A moment bootstrap for the t–J model on the square lattice at n = 3/4

Spin-½ electrons move on an infinite two-dimensional lattice, and the operators c are projected so that no site is doubly occupied. The bond vectors, in the lattice basis, are (1,0), (0,1). Each site has four bonds.

  H = Σ_bonds [−t T_ij + J(S_i·S_j − (1/4) n_i n_j)],

with T_ij = Σ_σ (c†_iσ c_jσ + h.c.), n_i = n_i↑ + n_i↓ and S_i the spin at i. Here t = 1 and J = 0.4. There are n = 3/4 electrons per site, and e is the ground-state energy per site. Which families of operators raise the lower bound on e most?

Bounds on e are rounded outwards (lower ones down, upper ones up), and a tiny safety margin can shift even round values. Gaps and percentages come from the rounded bounds.

For any operators O_a, the matrix ⟨O_a† O_b⟩ is positive semidefinite. The expectation values (moments) of a ground state averaged over the symmetries of H obey this. So the least energy of all symmetric moments that do, and that have the given density, is a lower bound, which a sum of squares certifies. Sites are named by position, so 10 is the site at (1,0). The equation of motion
  [c↑(11), H] = −[c↑(01) + c↑(10) + c↑(12) + c↑(21)] − 0.1 [n(01) + n(10) + n(12) + n(21)] c↑(11) + 0.2([S(01) + S(10) + S(12) + S(21)]·σ c(11))↑ + 0.5 n(11) [c↑(01) + c↑(10) + c↑(12) + c↑(21)] − (S(11)·σ [c(01) + c(10) + c(12) + c(21)])↑
suggests which O to try, with σ the Pauli matrices.

Positive density matrices on single bonds, kept throughout, give e ≥ −1.4001. At that optimum the amplitudes g = ⟨c†_i↑ c_j↑⟩ around a site have Σg² = 4 × 0.125² ≈ 0.063, within Pauli's limit ⟨n↑⟩(1 − ⟨n↑⟩) = 0.375 × 0.625 ≈ 0.234. Operators are taken from windows: those of radius 0 to 3, counted in bonds, around the sites 00 01 10 hold 3, 10, 21 and 36 sites. Taking as O every c_i and c†_i in the largest window gains nothing at this precision. That optimum has Σg² = 4 × 0.125² ≈ 0.063. The site is empty, spin up or spin down with probabilities 0.250, 0.375 and 0.375, and Cauchy–Schwarz limits Σg² to 0.250 × 0.375 ≈ 0.094.

Upper bounds come from trial states. Uncorrelated sites, filled at random, have energy −0.1125. A Fermi sea with one fixed spin direction on each site (a net spin of 0.38 per site) gives e ≤ −0.6563. Separate strips holding 7/8 of the bonds, in matrix-product states of bond dimension 120, give e ≤ −0.7895. A gap is the distance from a lower bound to −0.7895, relative to the energy −0.1125 + 0.7895 = 0.6770 gained over the uncorrelated sites.

Each round now tries every remaining family and keeps the best. One-site operators fill the window of radius 3, and the others that of radius 2, which has 30 bonds. Here a pair i, j is a bond; l is two bonds from i; ñ_i = n_i − 2/3. Adjoints and all spin components are included. The 5-site ρ is the density matrix of the sites 00 01 02 10 11. Each entry is the rise of the rounded lower bound, in percent of the distance 0.6106 from −1.4001 to the upper bound, and 0 stands for anything under 0.05.
family | new moments at first | round 1 | round 2 | round 3
{n_i, S_i, c†_i c_j} | 199 | 34.4 | 0 | 0.5
c_i c_j | 54 | 0 | 0.8 | 0.3
ñ_i c_j | 133 | 16.8 | 1.4 | 1.4
S_i c_j | 211 | 69.8 | kept | kept
c†_i c_l | 249 | 0 | 0 | 0
c_i c_l | 137 | 0 | 0 | 0.4
S_i c_l | 507 | 0 | 4.6 | kept
5-site ρ | 454 | 61.2 | 2.0 | 1.1
Once S_i c_j is in, the gain from S_i c_l grows from 0% to 4.6%. Once S_i c_j is in, the gain from c_i c_j grows from 0% to 0.8%. Most of what 5-site ρ offered in round 1 is also supplied by S_i c_j. Most of what {n_i, S_i, c†_i c_j} offered in round 1 is also supplied by S_i c_j.

In the ladder each row adds to those above it. The last columns are some uncertified means at one optimum. Sums and limits use their unrounded values.
added | moments | largest matrix | seconds for this solve alone | lower bound | gap | T_ij | S_i·S_j | n_i n_j | Σg² | its Cauchy–Schwarz limit
bonds only | 4 | 2 | <0.1 | −1.4001 | 90% | 0.500 | −0.375 | 0.500 | 0.063 | 0.094
c_i | 26 | 36 | <0.1 | −1.4001 | 90% | 0.500 | −0.375 | 0.500 | 0.063 | 0.094
S_i c_j | 237 | 96 | 0.8 | −0.9738 | 27% | 0.363 | −0.182 | 0.507 | 0.033 | 0.094
S_i c_l | 1123 | 194 | 19 | −0.9458 | 23% | 0.354 | −0.163 | 0.541 | 0.031 | 0.094
ñ_i c_j | 1564 | 254 | 37 | −0.9374 | 22% | 0.350 | −0.163 | 0.534 | 0.031 | 0.094
A spin with four neighbours has Σ_j S_i·S_j ≥ −1.5. In the row 'c_i', a site holds a spin with probability 0.750, which allows −1.125, yet the sum is −1.500. The later rows respect this to 0.01.

From the bound −0.9374 after round 3, leaving out S_i c_j costs 0.3590; c_i costs 0.2325; S_i c_l costs 0.0280; ñ_i c_j costs 0.0084.

The gap 0.1479 of the best bound splits among the terms of H by the difference of their uncertified means:
term | coefficient per site | mean in the bound | in the best trial state | part of the gap
T_ij | −2 | 0.3500 | 0.2927 | 0.115
S_i·S_j | 0.8 | −0.1631 | −0.1195 | 0.035
n_i n_j | −0.2 | 0.5339 | 0.5424 | −0.002

Result: −0.9374 ≤ e ≤ −0.7895, a gap of 22%. The best mean-field energy found, −0.6563, is too high by 0.1332 to 0.2811.